A particle in a wavy disc with the harmonics 2, 3 and 6

A hard wall follows (1.25ρ cos t, ρ sin t), with ρ = 1 + 0.15 cos 2t + 0.1 cos 3t − 0.02 cos 6t. Bound the lowest eigenvalue λ of the continuum −∇² inside.

Bounds, including those on the sums u and v, are rounded outwards (lower ones down, upper ones up). Percentages come from the printed bounds.

The area is 1.2705625π, so Faber–Krahn gives λ ≥ 4.551. In polar coordinates, these two sums solve −∇²ψ = k²ψ exactly, for k = 2.25 and 2.36:

u = J₀(2.25r) − 0.11 J₁(2.25r) cos θ + 0.75 J₂(2.25r) cos 2θ + 0.61 J₃(2.25r) cos 3θ + 0.26 J₄(2.25r) cos 4θ − 1.1 J₅(2.25r) cos 5θ − 6.4 J₆(2.25r) cos 6θ
v = J₀(2.36r) − 0.28 J₁(2.36r) cos θ + 0.68 J₂(2.36r) cos 2θ + 0.47 J₃(2.36r) cos 3θ + 0.14 J₄(2.36r) cos 4θ − 0.85 J₅(2.36r) cos 5θ − 4.9 J₆(2.36r) cos 6θ

Along the part of the wall that symmetry doesn't repeat, with each term rounded to four decimals and left out if that gives zero:

t | r, θ | u on the wall | v on the wall
0° | 1.538, 0.0° | −0.3742 − 0.0170 + 0.3476 + 0.2327 + 0.0515 − 0.0845 − 0.1534 = 0.0027 | −0.3943 − 0.0234 + 0.2995 + 0.1889 + 0.0314 − 0.0786 − 0.1494 = −0.1259
15° | 1.483, 12.1° | −0.3519 − 0.0221 + 0.3252 + 0.1790 + 0.0310 − 0.0360 − 0.0381 = 0.0871 | −0.3800 − 0.0377 + 0.2846 + 0.1465 + 0.0190 − 0.0336 − 0.0372 = −0.0384
30° | 1.306, 24.8° | −0.2383 − 0.0361 + 0.2357 + 0.0490 − 0.0051 + 0.0242 + 0.0557 = 0.0851 | −0.2864 − 0.0783 + 0.2144 + 0.0409 − 0.0032 + 0.0229 + 0.0550 = −0.0347
45° | 1.052, 38.7° | 0.0199 − 0.0453 + 0.0701 − 0.0513 − 0.0144 + 0.0163 + 0.0123 = 0.0076 | −0.0396 − 0.1096 + 0.0662 − 0.0439 − 0.0091 + 0.0156 + 0.0123 = −0.1081
60° | 0.860, 54.2° | 0.2618 − 0.0373 − 0.0799 − 0.0691 − 0.0063 − 0.0001 − 0.0052 = 0.0639 | 0.2072 − 0.0942 − 0.0770 − 0.0599 − 0.0040 − 0.0001 − 0.0052 = −0.0332
75° | 0.814, 71.5° | 0.3213 − 0.0203 − 0.1879 − 0.0520 + 0.0018 − 0.0051 − 0.0017 = 0.0561 | 0.2692 − 0.0516 − 0.1818 − 0.0452 + 0.0011 − 0.0050 − 0.0017 = −0.0150
90° | 0.870, 90.0° | 0.2485 − 0.2574 + 0.0082 + 0.0068 = 0.0061 | 0.1933 − 0.2479 + 0.0052 + 0.0068 = −0.0426
105° | 0.958, 108.5° | 0.1348 + 0.0196 − 0.2313 + 0.0779 + 0.0032 + 0.0110 − 0.0043 = 0.0109 | 0.0763 + 0.0486 − 0.2209 + 0.0671 + 0.0020 + 0.0105 − 0.0043 = −0.0207
120° | 1.073, 125.8° | −0.0053 + 0.0333 − 0.1024 + 0.1169 − 0.0137 + 0.0003 − 0.0183 = 0.0108 | −0.0647 + 0.0801 − 0.0965 + 0.0999 − 0.0086 + 0.0003 − 0.0183 = −0.0078
135° | 1.212, 141.3° | −0.1542 + 0.0372 + 0.0777 + 0.0692 − 0.0230 − 0.0306 + 0.0269 = 0.0032 | −0.2091 + 0.0851 + 0.0718 + 0.0584 − 0.0144 − 0.0291 + 0.0266 = −0.0107
150° | 1.306, 155.2° | −0.2383 + 0.0361 + 0.2357 − 0.0490 − 0.0051 − 0.0242 + 0.0557 = 0.0109 | −0.2864 + 0.0783 + 0.2144 − 0.0409 − 0.0032 − 0.0229 + 0.0550 = −0.0057
165° | 1.308, 167.9° | −0.2401 + 0.0387 + 0.3316 − 0.1469 + 0.0215 + 0.0215 − 0.0197 = 0.0066 | −0.2880 + 0.0838 + 0.3017 − 0.1228 + 0.0134 + 0.0203 − 0.0194 = −0.0110
180° | 1.287, 180.0° | −0.2231 + 0.0414 + 0.3623 − 0.1772 + 0.0308 + 0.0408 − 0.0605 = 0.0145 | −0.2728 + 0.0909 + 0.3308 − 0.1484 + 0.0192 + 0.0386 − 0.0597 = −0.0014

A fine grid with a bound on the second derivative proves u ≥ 0.0024 and v ≤ −0.0014 on the whole wall. As v(0) = 1, a nodal domain of v lies inside, so λ ≤ 2.36² = 5.5696. If u were negative somewhere inside, that nodal domain would have the level 2.25², and so by Faber–Krahn an area of at least 1.142π. For r ≤ 0.4, |Jₘ(x)| ≤ (x/2)ᵐ/m! gives u ≥ J₀(0.9) − 0.136 > 0. The remaining area 1.1105625π is too small. So u is positive, and by Barta λ ≥ 2.25² = 5.0625. Linear programs for the coefficients, which must leave a margin for the gaps in the grid, give:

highest order | lower | upper | gap/upper | time
0 | 2.44 | 8.77 | 72% | 0.2 s
1 | 2.83 | 7.65 | 63% | 0.3 s
2 | 4.52 | 6.22 | 27% | 0.4 s
4 | 4.92 | 5.69 | 14% | 0.6 s
7 | 5.11 | 5.48 | 6.8% | 0.8 s
11 | 5.22 | 5.37 | 2.8% | 1.2 s
17 | 5.262 | 5.331 | 1.3% | 1.7 s

The best lower bound, 5.262, beats Faber–Krahn by 16%.